Weighted clusters for the spin-1/2 Heisenberg model on the line graph of the quartz net, J = (1, 1, 0.3)

Spins 1/2 sit on the infinite line graph of the quartz net (a site on each of its bonds, with two sites joined if those bonds meet). Its 3D cell has six sites (A1 to A6), and A6(1,0,1) is A6 shifted by (1,0,1) cells. Each cell's 18 bonds form three symmetry classes:
class 1, J₁ = 1: A1–A5, A1–A6(1,0,1), A2–A3, A2–A4, A3–A4(0,0,−1), A5–A6(1,0,0) (making chains)
class 2, J₂ = 1: A1–A4, A1–A4(1,1,0), A2–A5, A2–A5(−1,0,0), A3–A6, A3–A6(0,−1,0) (making chains)
class 3, J₃ = 0.3: A1–A2, A1–A3(1,1,1), A2–A6, A3–A5(−1,0,0), A4–A5, A4–A6(0,−1,1) (making chains)
H = Σ J Sᵢ·Sⱼ counts each bond once, with ħ = 1. Bound the ground-state energy per site, e.

Bounds are rounded outwards (lower ones down, upper ones up), and a tiny safety margin can shift even round values. Unless stated otherwise, gaps and percentages come from the printed numbers.

Let c₁, c₂, c₃ be the means of ⟨S·S⟩ over each class. Then e = c₁ + c₂ + 0.3 c₃. Adding angular momenta shows 2c₁ + 2c₂ ≥ −3/2 on a four-arm star (A1, A4, A5, A4(1,1,0), A6(1,0,1)) and c₁ + c₂ + c₃ ≥ −3/4 on a triangle (A1, A2, A4). Multiplying by 0.35 and 0.3 and summing gives e ≥ −0.7500.

Any state bounds e from above. These repeat a unit along the given cell vectors, perhaps with commuting or disjoint gates on top, so that interval arithmetic can evaluate them on the infinite lattice.
optimized unit | repeated by | e ≤
twelve unentangled spins | (1,0,0) (0,1,0) (0,0,2) | −0.425 + 10⁻⁶
twelve spins with 36 commuting gates exp(−iθSᶻSᶻ), one a bond, in local axes | (1,0,0) (0,1,0) (0,0,2) | −0.5754
two 12-site clusters | (1,2,0) (1,0,0) (0,0,2) | −0.5391
one 12-site cluster joined by three 4-site gates | (1,0,0) (0,1,0) (0,0,2) | −0.5940

For Anderson's cluster bound, spread one cell's total couplings, 6 for c₁, 6 for c₂ and 1.8 for c₃, over the matching terms in a cluster, to make an operator W. Averaged over its symmetry copies, ⟨W⟩ = 6e in the ground state, so e ≥ λ/6 for its lowest eigenvalue λ. The weights can be tuned, and other terms added with weights that cancel over equivalent places, since neither changes that average. These are six of 49 clusters tried with tuned weights, each the best trade-off of bound and simplicity in its size range, except III, picked as a weaker contrast:
I, A1 with four of its six neighbours: A1, A5, A6(1,0,1), A4, A4(1,1,0)
II, a class-3 bond with six of its eight neighbours: A1, A2, A4, A5, A3, A6(1,0,1), A5(−1,0,0), A4(1,1,0)
III, a hexagon with four of its twelve neighbours: A1, A4, A3(0,0,1), A2(0,0,1), A5(0,0,1), A6(1,0,1), A2, A5, A1(0,0,1), A4(0,0,1)
IV, A1 with its six neighbours and four further sites: A1, A5, A6(1,0,1), A4, A4(1,1,0), A2, A3(1,1,1), A3, A2(1,1,1), A5(−1,0,0), A6(1,1,1)
V, A1 with its six neighbours and six further sites: A1, A5, A6(1,0,1), A4, A4(1,1,0), A2, A3(1,1,1), A3, A2(1,1,1), A5(−1,0,0), A6(1,1,1), A6, A5(0,1,1)
VI, a tetrahedron with its twelve neighbours: A1, A2, A4, A5, A3, A3(0,0,1), A6(1,0,0), A6(1,0,1), A2(1,0,0), A5(−1,0,0), A1(−1,−1,0), A4(1,1,0), A6, A3(1,0,0), A6(0,−1,1), A3(1,1,1)

The table has certified lower bounds on e, with the number of free weights in brackets. The gap is from a row's best bound to the best trial state's energy, relative to that energy's magnitude, 0.5940.
cluster | sites | bonds by class | equal weights | tuned weights | added pair terms | added four-site terms | gap | seconds
I | 5 | 2+2+2 | −0.6751 | none free | none free | none free | 14% | <0.1
II | 8 | 4+4+4 | −0.6703 | −0.6530 (4) | −0.6530 (5) | −0.6527 (11) | 9.9% | 0.2
III | 10 | 8+4+4 | −0.8677 | −0.8219 (2) | −0.8135 (3) | none free | 37% | 0.5
IV | 11 | 6+6+6 | −0.6678 | −0.6479 (6) | −0.6439 (13) | −0.6432 (109) | 8.3% | 28
V | 13 | 8+8+8 | −0.7184 | −0.6464 (9) | −0.6425 (21) | not run | 8.2% | 3
VI | 16 | 10+10+10 | −0.7737 | −0.6429 (6) | −0.6429 (9) | not run | 8.2% | 30
On V, tuned weights close 58% of the gap from −0.7184 and added pair terms 3.1%. The 8 sites of II beat the 10 of III by 0.1608.

Number the sites of V from 1 to 13. Each row's terms share its weight evenly.
for | terms | equal weight | mean in a ground state of that W | tuned weight
c₁ | 1–2, 1–3 | 1.5 | −0.362 | 2.6
c₁ | 4–6, 5–7 | 1.5 | −0.350 | 1.61
c₁ | 6–8, 7–9 | 1.5 | −0.359 | 1.64
c₁ | 10–12, 11–13 | 1.5 | −0.495 | 0.15
c₂ | 1–4, 1–5 | 1.5 | −0.362 | 2.6
c₂ | 2–6, 3–7 | 1.5 | −0.350 | 1.61
c₂ | 6–10, 7–11 | 1.5 | −0.359 | 1.64
c₂ | 8–12, 9–13 | 1.5 | −0.495 | 0.15
c₃ | 1–6, 1–7 | 0.45 | 0.162 | −1.46
c₃ | 2–4, 3–5 | 0.45 | 0.250 | 2.1
c₃ | 6–12, 7–13 | 0.45 | 0.202 | 0.43
c₃ | 8–10, 9–11 | 0.45 | 0.250 | 0.73
Equal weights let c₂ be −0.495 on 8–12 but −0.350 on the equivalent 2–6. Tuning gives these two terms the weights 0.075 and 0.81, and both means become −0.353 in a mixture of the tuned W's lowest states. For total Sᶻ = 1/2, 3/2, 5/2, 7/2, 9/2, W's lowest levels are −3.8789, −3.8780, −3.8763, −3.8751, −1.9569, and no other sector goes below the least of them. With these rounded weights, interval Cholesky factorization proves W ≥ −3.8790, so e ≥ −0.6465. The table's −0.6464 comes from a separate certificate, with the weights tuned to seven decimals.

That optimum still tells apart operators that the lattice makes equivalent. Added terms equalize the sets (a), (b) and (c) in turn, each the best of up to four tried, using four of the twelve further free weights.
set | added terms | mean just before its turn | weight
(a) | S·S on 4–13, 5–12 | −0.209 | −0.13
(a) | S·S on 6–11, 7–10 | −0.142 | 0.13
(b) | S·S on 2–13, 3–12 | −0.254 | −0.14
(b) | S·S on 6–9, 7–8 | −0.141 | 0.14
(c) | S·S on 1–10, 1–11 | −0.160 | 0.14
(c) | S·S on 2–12, 3–13 | −0.202 | −0.03
(c) | S·S on 4–7, 5–6 | −0.172 | −0.11
The twelve earlier weights are now 2.73, 1.57, 1.58, 0.12, 2.75, 1.59, 1.54, 0.12, −1.07, 2.04, 0.01, 0.82. With this rounding, W ≥ −3.8691, so e ≥ −0.6449, a gain of 0.0016. With unrounded weights, the three steps bring 15.3%, 71.5% and 13.2% of the gain. The table's −0.6425 comes from a separate certificate, with all 21 free weights tuned to seven decimals.

The best lower bound is the table's entry for V with added pair terms, whose certificate isn't printed. So −0.6425 ≤ e ≤ −0.5940, which is 0.1690 to 0.2175 below the unentangled state's −0.425. Diagonalizing 18 sites with periods (1,1,−1) (1,0,1) (0,1,1) gives an uncertified −0.5558, which the upper bound rules out for the infinite lattice.
uncertified mean | optimum of cluster V | best trial state | difference × coefficient in e
c₁ | −0.3498 | −0.3278 | 0.0220
c₂ | −0.3496 | −0.3258 | 0.0238
c₃ | 0.1899 | 0.1984 | 0.0026
The last column adds up to 0.0484, which differs from cluster V's gap of 0.0485 owing to rounding.

Retuning cluster V, without added terms, at other values of J₂ gives these bounds, beside its uncertified means:
J₂ | e ≥ | c₁ | c₂ | c₃
0.25 | −0.5028 | −0.50 | 0.02 | −0.04
0.5 | −0.5165 | −0.48 | −0.13 | 0.10
0.75 | −0.5678 | −0.42 | −0.27 | 0.18
1.25 | −0.7413 | −0.30 | −0.40 | 0.19
1.5 | −0.8458 | −0.25 | −0.43 | 0.18
2 | −1.0704 | −0.19 | −0.46 | 0.15
Used as a trial state at another J₂, the original ground state has energy e + (c₂)(J₂ − 1), which can't be below that row's bound. Since e ≤ −0.5940, J₂ = 2 gives c₂ ≥ (−1.0704 + 0.5940)/1 ≥ −0.477 and J₂ = 0.5 gives c₂ ≤ (−0.5165 + 0.5940)/(−0.5) ≤ −0.155.